The monomer–dimer gas on a three-dimensional net with coordination 5 and 6

The infinite net has sites A, B, C and D in each cell (r₁,r₂,r₃). The bonds are A–A(1,0,0), A–B, A–C, A–C(0,−1,−1), A–D(0,0,−1), B–B(1,0,0), B–C(0,−1,0), B–D, C–C(1,0,0), C–D, D–D(1,0,0) and their translates, where a bare letter means cell 0. Dimers cover bonds, no two sharing a site, with activity z = 1/4. Bound the pressure p = lim (ln Z)/N per site.

Bounds are rounded outwards (lower ones down, upper ones up). Gaps and percentages come from the printed numbers.

By Heilmann–Lieb the matching polynomial's roots are real, with squares x ≤ 4(6 − 1) = 20. So p is the mean of g(x) = ½ ln(1 + (1/4)x), whose derivatives alternate in sign. By Godsil, ⟨xᵏ⟩ counts closed walks of length 2k on the tree of self-avoiding paths.

From A or C, the paths of 1, 2, … steps number 6, 28, 126, 548, 2410, and the closed walks of 2, 4, … steps 6, 6² + 4×5 + 2×4 = 64, 6³ + 2×6×28 + 4×5² + 2×4² + 126 = 810, then 11142 and 161058.
From B or D, the paths of 1, 2, … steps number 5, 22, 102, 454, 2018, and the closed walks of 2, 4, … steps 5, 5² + 2×5 + 3×4 = 47, 5³ + 2×5×22 + 2×5² + 3×4² + 102 = 545, then 7045 and 97333.
With nine rings of 4 bonds per cell, the mean first departs from that on the tree of all non-reversing paths at k = 4: 18223/2 − 8×9/4 = 18187/2.

For k = 0, 1, …, the moments mₖ = ⟨xᵏ⟩ begin 1, 11/2, 111/2, 1355/2, 18187/2, 258391/2, 3812469/2, 57783723/2. The means of (20 − x)xᵏ begin 29/2, 109/2, 865/2, 8913/2, 105349/2, 1355351/2.

A Gauss, Radau or Lobatto rule replaces the spectrum by a few weighted nodes with the same moments up to order K, fixing none, one or both ends of x's range as nodes. The others are the roots of a polynomial that is orthogonal under the weight which vanishes at those ends. The rule integrates a Hermite interpolant of g, whose remainder has one sign, so rules with a node at 0 give lower bounds and the others upper bounds.
K = 1: Lobatto gives (29/40) g(0) + (11/40) g(20), so p ≥ 0.246.
   Gauss gives g(11/2), so p ≤ 0.433.
K = 2: Radau gives (101/222) g(0) + (121/222) g(111/11), so p ≥ 0.343.
   Radau gives (841/942) g(109/29) + (101/942) g(20) ≈ 0.296 + 0.096, so p ≤ 0.392.
K = 3: Lobatto gives 0.3816 g(0) + 0.5693 g(865/109) + (323/6575) g(20) ≈ 0 + 0.311 + 0.044, so p ≥ 0.355.
   Gauss, from the roots of 101x² − 1489x + 2584, gives 0.67449 g(2.0092) + 0.3255 g(12.73) ≈ 0.1373 + 0.2329, so p ≤ 0.371.
K = 4: Radau, from the roots of 646x² − 12413x + 45683, gives 0.2904 g(0) + 0.49664 g(4.9612) + 0.212997 g(14.2540) ≈ 0 + 0.20030 + 0.16167, so p ≥ 0.3619.
   Radau, from the roots of 3301x² − 41048x + 55823, gives 0.6002887 g(1.554196) + 0.37582266 g(10.880823) + 0.02388868 g(20) ≈ 0.0985252 + 0.2468740 + 0.0214014, so p ≤ 0.3669.
K = 5: Lobatto, from the roots of 55823x² − 943324x + 2921329, gives 0.2583 g(0) + 0.46856 g(4.0837) + 0.261139 g(12.8148) + 0.01201 g(20) ≈ 0 + 0.16483 + 0.18749 + 0.01076, so p ≥ 0.3630.
   Gauss, from the roots of 239x³ − 5672x² + 32817x − 27620, gives 0.485666 g(1.01066) + 0.36586 g(7.5239) + 0.14847442 g(15.197632) ≈ 0.054704 + 0.193563 + 0.116441, so p ≤ 0.3648.
K = 6: Radau, from the roots of 510970x³ − 14380702x² + 113476911x − 218463391, gives 0.211876 g(0) + 0.4021887 g(2.85075) + 0.2765116 g(9.49074) + 0.1094237 g(15.8024) ≈ 0 + 0.10820 + 0.16808 + 0.08751, so p ≥ 0.36379.
   Radau, from the roots of 1676840x³ − 35955461x² + 182499888x − 128851343, gives 0.44355 g(0.83942) + 0.362048 g(6.48316) + 0.18836 g(14.120) + 0.006042 g(20) ≈ 0.042248 + 0.174412 + 0.142280 + 0.005413, so p ≤ 0.36436.

Gaps are relative to the last row's midpoint, p ≈ 0.364, and K = 9 is skipped.
K | p ≥ | p ≤ | gap/p
6 | 0.36379 | 0.36436 | 0.16%
7 | 0.36391 | 0.36412 | 0.058%
8 | 0.364000 | 0.364072 | 0.020%
10 | 0.3640266 | 0.3640359 | 0.0026%
11 | 0.3640285 | 0.3640320 | 0.00096%
These rules and 11 exact moments took 2 s. The Mayer series begins 11/16 − 111/128 + 1355/768 − 18187/4096 ≈ −2.856, with growing terms. Over a range of z, K = 8 gives:
z | p ≥ | p ≤
1/16 | 0.134947 | 0.134948
1/8 | 0.229113 | 0.229117
1/4 | 0.364000 | 0.364072
1/2 | 0.54075 | 0.54152
1 | 0.7550 | 0.7594
5/2 | 1.081 | 1.103

The covered share of the sites is ρ = ⟨zx/(1 + zx)⟩. Its derivatives in x alternate too, and the rules without the top node are Padé approximants. These are the first few.
ρ ≤ 11z/(2 + 11z) ≤ 0.5790
ρ ≥ 121z/(22 + 222z) ≥ 0.3903
ρ ≤ (1111z + 5168z²)/(202 + 2978z + 5168z²) ≤ 0.4733
ρ ≥ (7106z + 64837z²)/(1292 + 24826z + 91366z²) ≥ 0.4412
ρ ≤ (2629z + 35863z² + 55240z³)/(478 + 11344z + 65634z² + 55240z³) ≤ 0.4544
K = 11 gives 0.450682 ≤ ρ ≤ 0.450719. The Bethe approximation, which ignores rings, gives p ≈ 0.36388, and that lies 0.041% of p below the lower bound.